A lower bound worked in full for HNO⁻ with N–O at 2.6 Å, (3e, 3o)

The model geometry is Cs, with these bond lengths in Å: N–O 1.30; N–H 1.09. Angle: H–N–O 107°. From there N–O is set to 2.6 Å, the pieces moving rigidly. H is the Coulomb Hamiltonian of 3 electrons in the 3 natural orbitals of a ²A″ CASSCF/def2-SVP solution, with 7 inner orbitals (6 a′, 1 a″) kept full.

Orbitals (Cs labels; main atomic weights):
1 (a′): σ(N–O); N 2p 55%, O 2p 45%
2 (a″): N 2pπ
3 (a′): σ*(N–O); O 2p 55%, N 2p 44%

With E_pq = Σ_σ a†_pσ a_qσ, and leaving out the constant energy of the nuclei and inner orbitals, H = Σ h_pq E_pq + ½ Σ (pq|rs)(E_pq E_rs − δ_qr E_ps). The integrals below, rounded to whole millihartrees (mEh), define this finite model, whose lower bounds say nothing about the continuum. Those not related to them by permutation symmetry are zero.
h₁₁ = −919, h₂₂ = −1146, h₃₃ = −806, h₁₃ = −297
(11|11) = 462, (22|22) = 691, (33|33) = 503, (11|22) = 429, (11|33) = 475, (22|33) = 409
(12|12) = 19, (13|13) = 249, (23|23) = 18
(11|13) = 14, (12|23) = 18, (13|22) = 210, (13|33) = −30

Enclose its lowest doublet energy E by a trial state and a certificate short enough to check.

Energy bounds are rounded outwards (lower ones down, upper ones up), and floors on eigenvalues and the certificate's constant are rounded down. Gaps come from the printed energies.

The determinant Φ with occupations |210⟩ has E₀ = 2h₁₁ + h₂₂ + (11|11) + 2(11|22) − (12|12) = −1683. These orthogonal functions have its spin:
E₃₁²Φ/2, with coupling to Φ (13|13) = 249, lies −2h₁₁ + 2h₃₃ − (11|11) + (33|33) − 2(11|22) + 2(22|33) + (12|12) − (23|23) = 228 above it
E₂₁E₃₂Φ, with squared norm 2 and coupling to Φ −h₁₃ − (11|13) + 2(12|23) − (13|22) = 109
On Φ and these, H − E₀ has the lower triangle [0; 249, 228; 109, 99, 21]. The coefficients 1, −0.6, −0.14 give E ≤ −1683 − 230.1964/1.3992 ≤ −1847.52. Full CI, which is numerically exact, gives E ≤ −1856.514, so the correlation energy E₀ − E is 173.514 mEh.

On 3 electrons, H is a sum over pairs of K = (h + h′)/2 + v, where h and h′ act on the pair's two electrons and v is their repulsion. A doublet has on average 1.5 singlet and 1.5 triplet pairs. Each costs at least K's lowest eigenvalue for its spin (the D condition). The normalized pair 11 has 2×(−919)/2 + 462 = −457.0, and 12 has (−919 − 1146)/2 + 429 ± 19. Here are K's blocks, as rounded lower triangles, each with a floor on its eigenvalues that was proved by exact elimination.
Singlet 11, 13, 22, 33: [−457.0; −190.2, −138.5; 19.0, 25.5, −455.0; 249.0, −252.4, 18.0, −303.0] ≥ −640.9
Singlet 12, 23: [−584.5; 79.5, −549.0] ≥ −648.3
Triplet 12, 23: [−622.5; −43.5, −585.0] ≥ −651.2
Triplet 13: −636.5
So E ≥ −1.5×648.3 − 1.5×651.2 ≥ −1949.3, a gap of 53% of the correlation energy.

Holes give the Q condition. The full shell has the Fock elements F₁₁ = −919 + 462 + 2×429 − 19 + 2×475 − 249 = 1083, F₂₂ = −1146 + 691 + 2×429 − 19 + 2×409 − 18 = 1184, F₃₃ = −806 + 503 + 2×475 − 249 + 2×409 − 18 = 1198 and F₁₃ = 89, and the energy tr(h + F) = 594. Its 3 holes have −F for h and the same repulsion, and form 1.5 singlet and 1.5 triplet pairs.
Singlet 11, 13, 22, 33: [−621.0; −43.1, −416.5; 19.0, 25.5, −493.0; 249.0, −105.4, 18.0, −695.0] ≥ −915.4
Singlet 12, 23: [−685.5; 183.5, −764.0] ≥ −912.5
Triplet 12, 23: [−723.5; −147.5, −800.0] ≥ −914.2
Triplet 13: −914.5
So E ≥ 594 − 1.5×915.4 − 1.5×914.5 ≥ −2150.9, a gap of 170%.

Subtracting squares first does better. Let γ_pq = ⟨E_pq⟩ and Γ_pq,rs = Σ_στ ⟨a†_pσ a†_qτ a_sτ a_rσ⟩ = Γ_qp,sr = Γ_rs,pq in a real state, so that ⟨H⟩ = Σ h_pq γ_pq + ½ Σ (pr|qs) Γ_pq,rs. ‖B‖² is ⟨B†B⟩ summed over any spin components, and P†_pq = a†_p↑a†_q↓ + a†_q↑a†_p↓ (one term if p = q).
s₁ = ‖P†₁₁ + 0.59P†₃₃ − 0.47P†₁₃‖² = 1.7899 − 1.2209γ₁₁ − 0.569γ₃₃ + 1.4946γ₁₃ + 0.5Γ₁₁,₁₁ + 0.2209Γ₁₃,₁₃ + 0.2209Γ₁₃,₃₁ + 0.17405Γ₃₃,₃₃ − 0.94Γ₁₁,₁₃ + 0.59Γ₁₁,₃₃ − 0.5546Γ₁₃,₃₃

In ⟨H⟩ − 116.2s₁, these coefficients change:
constant: −1.7899×116.2 ≥ −207.99
γ₁₁: −919 + 1.2209×116.2 ≈ −777.13
γ₃₃: −806 + 0.569×116.2 ≈ −739.88
γ₁₃: −594 − 1.4946×116.2 ≈ −767.67
Γ₁₁,₁₁: 231 − 0.5×116.2 = 172.9
Γ₁₃,₁₃: 475 − 0.2209×116.2 ≈ 449.33
Γ₁₃,₃₁: 249 − 0.2209×116.2 ≈ 223.33
Γ₃₃,₃₃: 251.5 − 0.17405×116.2 ≈ 231.28
Γ₁₁,₁₃: 28 + 0.94×116.2 ≈ 137.23
Γ₁₁,₃₃: 249 − 0.59×116.2 ≈ 180.44
Γ₁₃,₃₃: −60 + 0.5546×116.2 ≈ 4.44
Sharing each, unrounded, among its equal moments gives new integrals, and a new K.
Singlet 11, 13, 22, 33: [−431.33; −174.38, −85.84; 19.00, 25.46, −455.00; 180.44, −268.27, 18.00, −277.33] ≥ −550.90
Singlet 12, 23: [−513.57; 36.08, −515.94] ≥ −550.86
Triplet 12, 23: [−551.57; −0.08, −551.94] ≥ −551.96
Triplet 13: at least −532.51
So E ≥ −207.99 − 1.5×550.90 − 1.5×551.96 = −1862.28, a gap of 3.3%, and with the short trial state −1862.28 ≤ E ≤ −1847.52.

What each square buys, with the weights optimized afresh each time:
square | E ≥ with those up to it | E ≥ with all but it
s₁ | −1862.3 | −1949.0

A semidefinite program over all squares of aa, a†a† and a†a (DQG) certifies −1859.16 (a gap of 1.5%, in 0.01 s). Adding T1 and T2′, the sums of two squares of cubic operators whose three-electron terms cancel, gives −1856.515 (exact but for rounding).